Band bottom of a face-centred cubic array of antidots with space group Fm3̄m

A particle in the infinite continuum has H = −∇²/(4π²) + V. The cell is spanned by perpendicular vectors of length 1, with extra translations (0, 1/2, 1/2), (1/2, 0, 1/2) and (1/2, 1/2, 0). With centres in fractional coordinates, V = 2.5 in a ball of radius 0.29 centred at (0, 0, 1/2); and V = 0 elsewhere. Bound its least energy E₀.

Bounds are rounded outwards (lower ones down, upper ones up), and each term in a sum's upper bound is rounded up. Percentage widths come from the printed numbers.

The balls fill f = 4×(4π/3)×0.29³ ≈ 0.40864 of the cell. So ⟨V⟩ ≈ 1.0216, its variance is σ² ≈ 1.510, and 0 ≤ E₀ ≤ 1.022. Wave vectors are listed in the reciprocal basis, so exp(2πi G·r) is periodic for integers G = (h, j, l) that are all even or all odd, and |G|² = h² + j² + l². The ground state is periodic, and every wave but the constant has kinetic energy t = |G|² ≥ 3. Temple's bound is ⟨V⟩ − σ²/(3 − ⟨V⟩) ≥ 0.258. Capping all those t at 3 lowers H to 3 + V minus 3 times the projector on the constant. So E is a lower bound if 3 + V − E is positive, with harmonic mean at least 3. At E = 0.629 that mean is 1/(0.40864/4.871 + 0.59136/2.371) ≈ 3.0002.

The Fourier coefficients are V(G) = V f F S, where F = 3(sin x − x cos x)/x³ at x = 2π|G| × radius, and S is the mean of exp(−2πi G·r) over the centres. Let w sum |V(G)|² over a set of equivalent G, so that by Parseval the w total σ². Off the constant, H ≥ t, so by the Schur complement any E below 3 with Σ w/(t − E) ≤ ⟨V⟩ − E is a lower bound. Try E = 0.612, with F and w calculated from unrounded values:

G | count | t | x | F | S | w | w/(t − 0.612) ≤
(1, 1, 1) | 8 | 3 | 3.16 | 0.300 | −1 | 0.7504 | 0.3143
(2, 0, 0) | 6 | 4 | 3.64 | 0.168 | 1 | 0.1769 | 0.0523
(2, 2, 0) | 12 | 8 | 5.15 | −0.068 | 1 | 0.0580 | 0.0079
(3, 1, 1) | 24 | 11 | 6.04 | −0.083 | −1 | 0.1726 | 0.0167
(2, 2, 2) | 8 | 12 | 6.31 | −0.075 | 1 | 0.0469 | 0.0042
(4, 0, 0) | 6 | 16 | 7.29 | −0.024 | 1 | 0.00352 | 0.0003
(3, 3, 1) | 24 | 19 | 7.94 | 0.010 | −1 | 0.00259 | 0.0002
(4, 2, 0) | 24 | 20 | 8.15 | 0.018 | 1 | 0.00851 | 0.0005

The remaining 0.291, or 19% of σ², has t ≥ 24 and adds at most 0.0125. The total, 0.4089, is under ⟨V⟩ − E ≥ 0.4096, so E₀ ≥ 0.612, which is worse than 0.629.

Now keep all waves below t = Λ, and write [g] for a function's matrix in them. Schur's bound subtracts ([V²] − [V]²)/(Λ − E) from [V]. Capping the kinetic energy at Λ replaces [V] by [1/(Λ + V − E)]⁻¹ − Λ + E, since a positive g is at least [1/g]⁻¹. Either way, E is a lower bound if t plus that matrix has no eigenvalue below E.

waves | Λ | Ritz (upper) | Schur | capped | width/(⟨V⟩ − E₀) | time
1 | 3 | 1.03 | 0.43 | 0.62 | 153% | 3 ms
15 | 8 | 0.791 | 0.699 | 0.719 | 27% | 4 ms
59 | 16 | 0.760 | 0.739 | 0.741 | 7.1% | 9 ms
169 | 32 | 0.7558 | 0.7491 | 0.7494 | 2.4% | 39 ms
411 | 56 | 0.7549 | 0.7518 | 0.7519 | 1.1% | 0.2 s
965 | 99 | 0.7544 | 0.7530 | 0.7530 | 0.52% | 2.2 s

So 0.7530 ≤ E₀ ≤ 0.7544. From 169 waves on, the width falls about as Λ^−1.3. The Ritz state has kinetic energy 0.21, and 22% of its weight in the balls, which fill 41%.

Second-order perturbation theory has Σw/t ≈ 0.2501 + 0.0442 + 0.0073 + 0.0157 + 0.0039 + 0.0002 + 0.0001 + 0.0004, plus at most 0.0122. Its energy, in [0.687, 0.700], is provably too low.

At other strengths:

V scaled by | ⟨V⟩ | capped, one wave | E₀ from 411 waves
−1 | −1.022 | −1.519 | [−1.3751, −1.3723]
0.25 | 0.255 | 0.225 | [0.2357, 0.2360]
1 | 1.022 | 0.629 | [0.7519, 0.7549]
4 | 4.086 | 1.023 | [1.617, 1.645]